The magnetization curve of the spin-(1, ½, ½) Heisenberg diamond chain

Each cell n ∈ ℤ has spins aₙ, bₙ and cₙ of lengths 1, ½ and ½ (ħ = 1), and

H = H₀ − h Sᶻ_total, with H₀ = Σₙ [aₙ·bₙ + aₙ·cₙ + bₙ·aₙ₊₁ + cₙ·aₙ₊₁ + 0.5 bₙ·cₙ].

Bound M, the ground state's Sᶻ per cell, for h ≥ 0.

Bounds on energies, M and h are rounded outwards (lower ones down, upper ones up). Widths come from the printed bounds.

Let e(h) be the ground-state energy per cell. At h = 0.8, the translates of

K = 0.5 a₁·b₁ + 0.5 a₂·b₂ + 0.5 a₁·c₁ + 0.5 a₂·c₂ + b₁·a₂ + c₁·a₂ + 0.25 b₁·c₁ + 0.25 b₂·c₂ − 0.2 aᶻ₁ − 0.6 aᶻ₂ − 0.6 bᶻ₁ − 0.2 bᶻ₂ − 0.6 cᶻ₁ − 0.2 cᶻ₂

add up to H. The lowest sectors of K begin at −2.537 for total Sᶻ = −1 (30 states), −2.912 for 0 (36), −2.911 for 1 (30) and −2.612 for 2 (17). So e(0.8) ≥ −2.912.

Below, L ≤ e comes in the same way from clusters of up to eight spins, with the best added operator that cancels between translates. These are separate certificates, which are not printed, and L(0.8) = −2.79 improves on the bound from K. A matrix-product state with ⟨H₀⟩ ≤ ε and magnetization m (both rounded safely) gives e ≤ U = ε − hm, rounded up. Reversing all spins shows that M ≥ 0 for h > 0. A ground state at h is a trial state at h′, so (h′ − h)M ≤ U(h) − L(h′), and the best h′ on each side gives the last column. A cluster certificate proves M = 2 for h > 4.001.

h | ε | m | U | L | proved M
0 | −2.6779 | 0 | −2.6779 | −2.748 | within ±0.15
0.4 | −2.6779 | 0 | −2.6779 | −2.75 | 0 to 0.29
0.8 | −2.5511 | 0.2221 | −2.7287 | −2.79 | 0 to 0.47
1.2 | −2.3787 | 0.3945 | −2.8521 | −2.916 | 0.15 to 0.65
1.6 | −2.1288 | 0.5728 | −3.0452 | −3.11 | 0.32 to 0.82
2 | −1.7879 | 0.7619 | −3.3117 | −3.37 | 0.50 to 1.01
2.4 | −1.3441 | 0.9635 | −3.6565 | −3.715 | 0.71 to 1.20
2.8 | −0.8023 | 1.1719 | −4.0836 | −4.133 | 0.92 to 1.40
3.2 | −0.192 | 1.3754 | −4.5932 | −4.64 | 1.15 to 1.58
3.6 | 0.5166 | 1.5835 | −5.184 | −5.222 | 1.36 to 1.73
4 | 2.12501 | 2 | −5.87499 | −5.87501 | 1.63 to 2
4.4 | 2.125 | 2 | −6.675 | −6.675 | 2

The trial states stay at m ≈ 0 from h = 0 to 0.4, but with U − L up to 0.0721 there, M is held only loosely. The trial state at h = 0 has, averaged over n, ⟨aₙ·bₙ⟩ = −0.701, ⟨aₙ·cₙ⟩ = −0.701, ⟨bₙ·aₙ₊₁⟩ = −0.701, ⟨cₙ·aₙ₊₁⟩ = −0.701 and ⟨bₙ·cₙ⟩ = 0.250.

At h = 0.4, the rows 0 and 0.8 give (−2.748 + 2.6779)/0.4 ≤ M ≤ (−2.6779 + 2.79)/0.4. That interval depends on the cluster (a run of sites in the order a₁, b₁, c₁, a₂, …) as follows. The row a₁…c₂ beats the −2.912 of K on the same cluster, because K has only simple weights and no other added operator.

best of up to three clusters of each length, by the sum of both L | L(0) | L(0.8) | M(0.4) | width, as a part of saturation | time
a₁…a₂ | −2.87501 | −3.116 | 0 to 1.10 | 55% | 0.1 s
a₁…b₂ | −2.87501 | −3.039 | 0 to 0.91 | 46% | 0.2 s
a₁…c₂ | −2.87501 | −2.891 | 0 to 0.54 | 27% | 0.3 s
a₁…a₃ | −2.748 | −2.813 | 0 to 0.34 | 17% | 1 s
first table (up to 8 spins) | −2.748 | −2.79 | 0 to 0.29 | 15% | 6 s

The rounded table can't prove an exactly flat plateau, but it limits how wide one can be. A state of magnetization M has ⟨H₀⟩ ≥ L + hM for every row of the first table. To be a ground state it must lie at or below every trial energy, which is possible only between the fields listed here for chosen values of M.

M | ⟨H₀⟩ ≥ | lowest h | highest h
0 | −2.748 | 0 | (−2.5511 + 2.748)/0.2221 ≤ 0.89
1 | −1.315 | (−1.315 + 1.7879)/(1 − 0.7619) ≥ 1.98 | (−0.8023 + 1.315)/(1.1719 − 1) ≤ 2.99